Positive kernels for the spin-½ chain with XX couplings 1/r³ and a transverse field

Each site n ∈ ℤ has a spin Sₙ of length ½ (ħ = 1), and

H = Σₙ Σᵣ J(r) (SˣₙSˣₙ₊ᵣ + SʸₙSʸₙ₊ᵣ) + Σₙ [−0.25 Sᶻₙ],

with J(r) = 1/r³ for every r ≥ 1. Bound the ground-state energy per site, e, with no cut-off on the range.

Bounds are rounded outwards (lower ones down, upper ones up), and each term of a lower bound, such as the self-energy, is rounded down. Gaps and percentages come from the printed numbers.

For a block of ℓ adjacent spins with total spin T, let Q(ℓ) = (Tˣ)² + (Tʸ)² ≥ 0. Summed over positions, it holds each pair at distance r < ℓ with weight 2(ℓ − r), and each [(Sˣₙ)² + (Sʸₙ)²] with weight ℓ. Since J = 1, 1/8, 1/27, 1/64, 1/125, 1/216, … is convex, the numbers a(ℓ) = [J(ℓ − 1) − 2J(ℓ) + J(ℓ + 1)]/2 are positive: a(4) ≈ 0.00689, a(5) ≈ 0.00213, a(6) ≈ 0.000828, a(7) ≈ 0.000376, …. Per site, the sum of a(ℓ)Q(ℓ) over ℓ ≥ 4 is ½G(0) [(Sˣₙ)² + (Sʸₙ)²] + Σᵣ G(r) [SˣₙSˣₙ₊ᵣ + SʸₙSʸₙ₊ᵣ], where G equals J for r ≥ 3 and continues inwards along a straight line, G(2) = 101/1728, G(1) = 23/288 and G(0) = 175/1728. G is called a positive kernel because this operator is nonnegative. Odd blocks have half-integer spin and Q ≥ 1/2, so it is even at least (1/2)[a(5) + a(7) + …] ≥ 0.0013.

Taking that operator out of H leaves J − G = 265/288 at r = 1 and 115/1728 at r = 2, the short-range terms, and the self-energy −(175/3456) [(Sˣₙ)² + (Sʸₙ)²] = −175/6912. Apart from that constant, this is the sum of the translates of

K = (265/576) (Sˣ₁Sˣ₂ + Sʸ₁Sʸ₂ + Sˣ₂Sˣ₃ + Sʸ₂Sʸ₃) + (115/1728) (Sˣ₁Sˣ₃ + Sʸ₁Sʸ₃) − (1/12) (Sᶻ₁ + Sᶻ₂ + Sᶻ₃),

and so at least K's lowest level per site. The sectors of K begin at 0.125 for total Sᶻ = −3/2 (1 state), −0.267 for −½ (3), −0.3508 for ½ (3) and −0.125 for 3/2 (1). So e ≥ −0.3508 − 0.0254 + 0.0013 = −0.3749.

A matrix-product state of bond dimension 24, with blocks of over 49 spins bounded piecewise by Cauchy–Schwarz, gives e ≤ −0.3083. It has ⟨Q(4)⟩ = 0.60, ⟨Q(5)⟩ = 0.82, ⟨Q(6)⟩ = 0.80, ⟨Q(7)⟩ = 1.00 and ⟨Q(12)⟩ = 1.42. Its Σ a(ℓ)[⟨Q(ℓ)⟩ − min Q(ℓ)] over 4 ≤ ℓ ≤ 49 is 0.0062, which is 9% of the gap from −0.3083 down to −0.3749.

Using only blocks with ℓ ≥ 6 gives G(0), …, G(4) ≈ 0.0249, 0.0215, 0.0181, 0.0147, 0.01137, so J − G ≈ 0.9785, 0.1069, 0.0223, 0.0043. Sharing each remaining term unevenly among its copies on five spins gives

K = 0.16 (Sˣ₁Sˣ₂ + Sʸ₁Sʸ₂) + 0.32925 (Sˣ₂Sˣ₃ + Sʸ₂Sʸ₃) + 0.32925 (Sˣ₃Sˣ₄ + Sʸ₃Sʸ₄) + 0.16 (Sˣ₄Sˣ₅ + Sʸ₄Sʸ₅) + 0.06 (Sˣ₁Sˣ₃ + Sʸ₁Sʸ₃) − 0.0131 (Sˣ₂Sˣ₄ + Sʸ₂Sʸ₄) + 0.06 (Sˣ₃Sˣ₅ + Sʸ₃Sʸ₅) + 0.01115 (Sˣ₁Sˣ₄ + Sʸ₁Sʸ₄) + 0.01115 (Sˣ₂Sˣ₅ + Sʸ₂Sʸ₅) + 0.0043 (Sˣ₁Sˣ₅ + Sʸ₁Sʸ₅) − 0.08 Sᶻ₂ − 0.09 Sᶻ₃ − 0.08 Sᶻ₄.

The lowest sectors of K begin at −0.199 for total Sᶻ = −3/2, −0.319 for −½, −0.3211 for ½ and −0.283 for 3/2. So e ≥ −0.3211 − 0.0063 (self-energy) + 0.0002 (odd blocks) − 0.0001 (rounding of the couplings) = −0.3273.

Below, couplings that fit in a cluster are bounded by minimizing over density matrices with equal left and right marginals. The longer ones are each set to their least value, −0.5 J(r), or absorbed in a kernel that equals J at those distances. It is the straight line, or an optimized one that may hold any squares of weighted sums of 25 adjacent spins and reweight the odd blocks. A gap is the distance to −0.3083 as a fraction of |e| ≈ 0.3083.

spins | ΣJ beyond the cluster | bond by bond | gap | straight line | gap | optimized | gap | its time
3 | 0.077 | −0.376 | 22% | −0.351 | 14% | −0.350 | 14% | 0.2 s
4 | 0.040 | −0.357 | 16% | −0.333 | 8.0% | −0.333 | 8.0% | 0.2 s
5 | 0.024 | −0.336 | 9.0% | −0.327 | 6.1% | −0.327 | 6.1% | 0.2 s
6 | 0.016 | −0.327 | 6.1% | −0.319 | 3.5% | −0.3183 | 3.2% | 0.3 s
7 | 0.012 | −0.323 | 4.8% | −0.3182 | 3.2% | −0.3180 | 3.1% | 0.5 s
8 | 0.0088 | −0.319 | 3.5% | −0.3143 | 1.9% | −0.3142 | 1.9% | 3 s

Altogether −0.3142 ≤ e ≤ −0.3083. The lower bound comes from the table's optimized entry for eight spins, by a separate certificate that is not printed. On eight spins the optimized kernel leaves a gap of 0.0059, 1.8 times smaller than the 0.0107 from bounding far bonds one by one. The kernels there, and the uncertified means of SˣₙSˣₙ₊ᵣ + SʸₙSʸₙ₊ᵣ, are:

r | J | straight-line G | optimized G | mean with the optimized G | in the trial state
0 | – | 0.0066 | 0.0039 | – | –
1 | 1.0 | 0.0060 | 0.0032 | −0.314 | −0.308
2 | 0.13 | 0.0054 | 0.0024 | 0.197 | 0.187
3 | 0.037 | 0.0049 | 0.0019 | −0.169 | −0.151
4 | 0.016 | 0.0043 | 0.0017 | 0.158 | 0.130
5 | 0.0080 | 0.0037 | 0.0017 | −0.154 | −0.113
6 | 0.0046 | 0.0031 | 0.0018 | 0.175 | 0.103
7 | 0.0029 | 0.0025 | 0.0021 | −0.196 | −0.094